Low levels of a Coulomb, logarithmic and linear potential for bottomonium, bounded by tangent power laws

In the continuum in three dimensions, H = −0.2∇² + V(r), in GeV and GeV⁻¹, for two quarks of mass 5, with V(r) = −0.25/r + 0.4 ln r + 0.1r. A level (n,ℓ) has n radial nodes and angular momentum ℓ. Bound (0,0), (0,1), (1,0), (0,3), (2,0), (0,4), (2,1), (1,3) and (3,0), with errors relative to each level's kinetic energy.

Bounds are rounded outwards (lower ones down, upper ones up). Errors and gaps come from the printed numbers.

Here V′ = 0.05(5/r² + 8/r + 2) is positive, and V″ = −0.1(5 + 4r)/r³. If V is a convex function of h(r), each tangent c + a h lies below V and bounds every level from below, by min–max. Concavity gives upper bounds. Any contact radius t is valid. The tables round the best t, and give the tangent's a and c, the level in the potential a h, and the bound that results. Errors are measured from the middle of the node count's intervals, in the last table.

For h = −1/r, rV″ + 2V′ = 0.4/r + 0.2 is positive, so V is convex in h. Then a = 0.05(5 + 8t + 2t²) and c = 0.2(2 + t + 2 ln(t)). The Coulomb levels give E ≥ c − 1.25a²/N², with N = n + ℓ + 1. This is best where t³V′ = 0.05t(5 + 8t + 2t²) equals 0.4N².
level | N | t | a | c | level of a h | lower | error
(0,0) | 1 | 0.69 | 0.5736 | 0.3896 | −0.4113 | −0.022 | 26%
(0,1) | 2 | 1.49 | 1.06801 | 0.8575 | −0.3565 | 0.501 | 19%
(1,0) | 2 | 1.49 | 1.06801 | 0.8575 | −0.3565 | 0.501 | 51%
(0,3) | 4 | 2.9 | 2.251 | 1.4059 | −0.3959 | 1.010 | 12%
(2,0) | 3 | 2.2 | 1.614 | 1.1554 | −0.3618 | 0.793 | 63%
(0,4) | 5 | 3.5 | 2.875 | 1.6011 | −0.4133 | 1.187 | 10%
(2,1) | 4 | 2.9 | 2.251 | 1.4059 | −0.3959 | 1.010 | 53%
(1,3) | 5 | 3.5 | 2.875 | 1.6011 | −0.4133 | 1.187 | 29%
(3,0) | 4 | 2.9 | 2.251 | 1.4059 | −0.3959 | 1.010 | 69%

For h = r², rV″ − V′ = −0.75/r² − 0.8/r − 0.1 is negative, so V is concave in h. Then a = 0.025(5 + 8t + 2t²)/t³ and c = 0.025(−15/t − 8 + 2t + 16 ln(t)). The oscillator gives E ≤ c + M√(0.2a), with M = 4n + 2ℓ + 3. This is best where t³V′ = 0.05t(5 + 8t + 2t²) equals 0.1M².
level | M | t | a | c | level of a h | upper | error
(0,0) | 3 | 1.11 | 0.29877 | −0.4406 | 0.7333 | 0.293 | 47%
(0,1) | 5 | 1.86 | 0.1041 | −0.0604 | 0.7215 | 0.662 | 24%
(1,0) | 7 | 2.6 | 0.05593 | 0.1680 | 0.7403 | 0.909 | 50%
(0,3) | 9 | 3.2 | 0.03897 | 0.3081 | 0.7946 | 1.103 | 11%
(2,0) | 11 | 3.8 | 0.02929 | 0.4253 | 0.8419 | 1.268 | 47%
(0,4) | 11 | 3.8 | 0.02929 | 0.4253 | 0.8419 | 1.268 | 8.8%
(2,1) | 13 | 4.4 | 0.02316 | 0.5274 | 0.8848 | 1.413 | 37%
(1,3) | 13 | 4.4 | 0.02316 | 0.5274 | 0.8848 | 1.413 | 22%
(3,0) | 15 | 4.9 | 0.01960 | 0.6042 | 0.9391 | 1.544 | 44%

For h = r, V″ = −0.1(5 + 4r)/r³ is negative, so V is concave in h. Then a = 0.05(5/t² + 8/t + 2) and c = 0.1(−5/t − 4 + 4 ln(t)). By scaling, E ≤ c + 0.2ε(5a)^(2/3), where ε is a node-count bound for −∇² + r.
level | ε | t | a | c | level of a h | upper | error
(0,0) | 2.3382 | 1.01 | 0.74111 | −0.8911 | 1.1198 | 0.229 | 32%
(0,1) | 3.3613 | 1.77 | 0.40579 | −0.4541 | 1.0774 | 0.624 | 14%
(1,0) | 4.088 | 2.3 | 0.32117 | −0.2842 | 1.1212 | 0.837 | 32%
(0,3) | 5.051 | 3.1 | 0.25505 | −0.1087 | 1.1880 | 1.080 | 5.4%
(2,0) | 5.5206 | 3.5 | 0.23469 | −0.0418 | 1.2284 | 1.187 | 28%
(0,4) | 5.7945 | 3.7 | 0.2263696 | −0.0118 | 1.2586 | 1.247 | 3.8%
(2,1) | 6.2077 | 4 | 0.21563 | 0.0295 | 1.3054 | 1.335 | 19%
(1,3) | 6.3322 | 4.1 | 0.21243 | 0.0424 | 1.3184 | 1.361 | 9.9%
(3,0) | 6.7868 | 4.5 | 0.20123 | 0.0905 | 1.3629 | 1.454 | 25%

A validated node count gives the true levels. They are shown with the gap between the best bounds above, the uncertified kinetic energy and mean radius, and the local power 1 + rV″/V′ there:
level | E between | envelope gap | ⟨T⟩ | ⟨r⟩ | power
(0,0) | 0.0910 and 0.0911 | 59% | 0.429 | 0.961 | −0.22
(0,1) | 0.5725 and 0.5726 | 33% | 0.372 | 1.75 | 0.04
(1,0) | 0.7074 and 0.7075 | 84% | 0.401 | 2.23 | 0.15
(0,3) | 1.0585 and 1.0586 | 18% | 0.399 | 3.10 | 0.29
(2,0) | 1.0650 and 1.0651 | 91% | 0.432 | 3.37 | 0.32
(0,4) | 1.2310 and 1.2311 | 14% | 0.421 | 3.70 | 0.36
(2,1) | 1.2482 and 1.2483 | 73% | 0.446 | 3.99 | 0.39
(1,3) | 1.3170 and 1.3171 | 39% | 0.443 | 4.13 | 0.40
(3,0) | 1.3368 and 1.3369 | 94% | 0.471 | 4.40 | 0.43

Of the eight steps between these levels in order of energy, the envelopes prove (0,0) < (0,1) and (1,0) < (0,3). Convexity in −1/r itself (Baumgartner–Grosse–Martin) puts (1,0) above (0,1), (1,3) above (0,4) and (3,0) above (2,1), in fact by 0.13, 0.086 and 0.089. Concavity in r² puts (2,1) below (1,3), in fact by 0.069.